Order of two Bloch levels at A in a tetragonal lattice with space group P4/nmm

A particle in the infinite continuum has H = −∇² + V, with

V = −1.5 C₁ + 0.8 C₂
C₁ = sin x sin y cos z
C₂ = sin x sin 2z + sin y sin 2z

The coordinates are the phases bᵢ·r of the cell's reciprocal basis, so ∇² = ∂x² + ∂y² + 0.75∂z², with energies in units of ħ²b₁²/2m. Reciprocal vectors G = (h, j, l) have integer entries, and |G|² = h² + j² + 0.75l².

At Bloch vector k = (1/2, 1/2, 1/2), sector A is even under (x, y, z) → (−x + π, y, z) and (−y, x + π, −z). Sector B is even under (y, x, z), and odd under (−y + π, −x + π, z) and (x + π, y + π, −z). Bound their lowest levels, E_A and E_B, and Δ = E_B − E_A.

Bounds and percentage ranges are rounded outwards (lower limits down, upper ones up), and each term in a sum's upper bound is rounded up. Percentages, and bounds on Δ for this V, come from the printed numbers.

Term by term V ≥ −(1.5×1 + 0.8×2) = −3.1, and subdividing the cell proves V ≥ v = −2.74.

Sector A has symmetrized waves of kinetic energy 0.6875, 2.1875, 2.6875, …, of which eight are needed.

function | kinetic energy t | mean square
f₁ = cos(x/2 + y/2) sin(z/2) + sin(x/2 − y/2) sin(z/2) | 0.6875 | 1/2
f₂ = cos(x/2 + y/2) sin(3z/2) + sin(x/2 − y/2) sin(3z/2) | 2.1875 | 1/2
f₃ = [sin(3x/2 + y/2) − cos(3x/2 − y/2) − sin(x/2 + 3y/2) − cos(x/2 − 3y/2)] sin(z/2) | 2.6875 | 1
f₄ = [sin(3x/2 + y/2) − cos(3x/2 − y/2) − sin(x/2 + 3y/2) − cos(x/2 − 3y/2)] sin(3z/2) | 4.1875 | 1
f₅ = [sin(3x/2 + y/2) − cos(3x/2 − y/2) + sin(x/2 + 3y/2) + cos(x/2 − 3y/2)] cos(3z/2) | 4.1875 | 1
f₆ = cos(3x/2 + 3y/2) sin(z/2) − sin(3x/2 − 3y/2) sin(z/2) | 4.6875 | 1/2
f₇ = cos(3x/2 + 3y/2) sin(3z/2) − sin(3x/2 − 3y/2) sin(3z/2) | 6.1875 | 1/2
f₈ = [sin(3x/2 + y/2) − cos(3x/2 − y/2) + sin(x/2 + 3y/2) + cos(x/2 − 3y/2)] cos(5z/2) | 7.1875 | 1

C₁f₁ = (1/8) f₁ − (1/8) f₂ + (1/8) f₃ − (1/8) f₄ + (1/8) f₆ − (1/8) f₇
C₂f₁ = (1/4) f₅ − (1/4) f₈
Vf₁ = −0.1875 f₁ + 0.1875 f₂ − 0.1875 f₃ + 0.1875 f₄ + 0.2 f₅ − 0.1875 f₆ + 0.1875 f₇ − 0.2 f₈

So f₁ has energy θ = 0.6875 − 0.1875 = 0.5, and squared couplings (after normalization) w₂ = 0.1875² = 9/256, w₃ = 0.1875²×2 = 0.0703125, w₄ = 0.1875²×2 = 0.0703125, w₅ = 0.2²×2 = 0.08, w₆ = 0.1875² = 9/256, w₇ = 0.1875² = 9/256 and w₈ = 0.2²×2 = 0.08. W = V − v is nonnegative with mean 2.5525 in f₁, so Cauchy–Schwarz gives W ≥ |Wf₁⟩⟨Wf₁|/⟨f₁, Wf₁⟩ (Aronszajn). This rank-one term lifts the lowest level of −∇² + v from −2.0525 to at least E, for any E between that and the next level, −0.5525, at which Σ w/(t + v − E) ≤ 2.5525²/(E + 2.0525) − 2.5525. At E = −0.58 the left side is (9/256)/0.0275 + 0.0703125/0.5275 + 0.1503125/2.0275 + (9/256)/2.5275 + (9/256)/4.0275 + 0.08/5.0275 ≤ 1.279 + 0.134 + 0.075 + 0.014 + 0.009 + 0.016 = 1.527 and the right is at least 1.872, so E_A ≥ −0.58. V averages −0.1875 in f₃, so f₁ + u f₃ has energy (0.5 − 0.75 u + 5 u²)/(1 + 2 u²), and u = 0.092 gives E_A ≤ 0.47.

Sector B starts at t = 0.6875, 2.1875, 2.6875, …, of which eight are needed.

function | t | mean square
g₁ = cos(x/2 + y/2) cos(z/2) | 0.6875 | 1/4
g₂ = cos(x/2 + y/2) cos(3z/2) | 2.1875 | 1/4
g₃ = cos(3x/2 − y/2) cos(z/2) + cos(x/2 − 3y/2) cos(z/2) | 2.6875 | 1/2
g₄ = sin(3x/2 + y/2) sin(3z/2) + sin(x/2 + 3y/2) sin(3z/2) | 4.1875 | 1/2
g₅ = cos(3x/2 − y/2) cos(3z/2) + cos(x/2 − 3y/2) cos(3z/2) | 4.1875 | 1/2
g₆ = cos(3x/2 + 3y/2) cos(z/2) | 4.6875 | 1/4
g₇ = cos(3x/2 + 3y/2) cos(3z/2) | 6.1875 | 1/4
g₈ = sin(3x/2 + y/2) sin(5z/2) + sin(x/2 + 3y/2) sin(5z/2) | 7.1875 | 1/2

C₁g₁ = −(1/8) g₁ − (1/8) g₂ + (1/8) g₃ + (1/8) g₅ − (1/8) g₆ − (1/8) g₇
C₂g₁ = (1/4) g₄ + (1/4) g₈
Vg₁ = 0.1875 g₁ + 0.1875 g₂ − 0.1875 g₃ + 0.2 g₄ − 0.1875 g₅ + 0.1875 g₆ + 0.1875 g₇ + 0.2 g₈

Here θ = 0.6875 + 0.1875 = 0.875, and w₂ = 0.1875² = 9/256, w₃ = 0.1875²×2 = 0.0703125, w₄ = 0.2²×2 = 0.08, w₅ = 0.1875²×2 = 0.0703125, w₆ = 0.1875² = 9/256, w₇ = 0.1875² = 9/256 and w₈ = 0.2²×2 = 0.08. Now W has mean 2.9275, and E = −0.57 lies between −2.0525 and −0.5525. The sum is (9/256)/0.0175 + 0.0703125/0.5175 + 0.1503125/2.0175 + (9/256)/2.5175 + (9/256)/4.0175 + 0.08/5.0175 ≤ 2.009 + 0.136 + 0.075 + 0.014 + 0.009 + 0.016 = 2.259, against 2.9275²/1.4825 − 2.9275 ≥ 2.853, so E_B ≥ −0.57. V averages 0.1875 in g₃, so g₁ + u g₃ has energy (0.875 − 0.75 u + 5.75 u²)/(1 + 2 u²), and u = 0.092 gives E_B ≤ 0.85.

So far −1.04 ≤ Δ ≤ 1.43, which leaves the order open. Now let P project on a sector's n functions of least kinetic energy, listed above or not. Ritz's upper bound ignores the rest. Schur's lower bound keeps the couplings to them, but lowers V to −2.74 among them. Aronszajn's lowers W = V + 2.74 ≥ 0 to WP(PWP)⁻¹PW, and also bounds the second level, which Temple's inequality needs.

sector | n | Ritz (upper) | Schur | Aronszajn | Temple | (upper − best lower)/splitting | time
A | 1 | 0.50 | −0.60 | −0.58 | no bound | 293% | 4 ms
A | 4 | 0.44 | 0.26 | 0.27 | 0.13 | 46% | 4 ms
A | 9 | 0.385 | 0.368 | 0.368 | 0.337 | 4.6% | 5 ms
A | 21 | 0.37501 | 0.37452 | 0.37453 | 0.37197 | 0.13% | 6 ms
A | 48 | 0.3746377 | 0.3746306 | 0.3746307 | 0.3745569 | 0.0019% | 9 ms
B | 1 | 0.88 | −0.59 | −0.57 | no bound | 394% | 4 ms
B | 4 | 0.83 | 0.58 | 0.60 | 0.31 | 62% | 4 ms
B | 9 | 0.764 | 0.729 | 0.730 | 0.653 | 9.2% | 4 ms
B | 21 | 0.74372 | 0.74288 | 0.74290 | 0.73708 | 0.22% | 5 ms
B | 48 | 0.743080 | 0.743050 | 0.743050 | 0.742667 | 0.0081% | 9 ms
B | 106 | 0.74305433 | 0.74305425 | 0.74305425 | 0.74305263 | 2.2×10⁻⁵% | 22 ms

Hence 0.36841655 ≤ Δ ≤ 0.36842363, and A is lower. Among all the levels at this k (uncertified), E_A is shared by bands 3 and 4 and E_B is shared by bands 7 and 8.

First-order perturbation theory gives Δ = 0.375. Second order gives 0.5 − (9/256)/1.5 − 0.0703125/2 − 0.1503125/3.5 − (9/256)/4 − (9/256)/5.5 − 0.08/6.5 ≈ 0.37097 for A, which is provably too low, by 0.99% to 1.00% of |Δ|. For B it gives 0.875 − (9/256)/1.5 − 0.0703125/2 − 0.1503125/3.5 − (9/256)/4 − (9/256)/5.5 − 0.08/6.5 ≈ 0.74597, which is provably too high, by about 0.79% of |Δ|.

By Hellmann–Feynman, ⟨C⟩ is a level's slope in that term's amplitude. The means in the converged states are uncertified, and the last column is proved.

term | mean in f₁ | in state A | in g₁ | in state B | Δ without the term
C₁ | 1/8 | 0.26 | −1/8 | −0.01 | [−0.000001, 0.000001]
C₂ | 0 | −0.06 | 0 | −0.12 | [0.393, 0.394]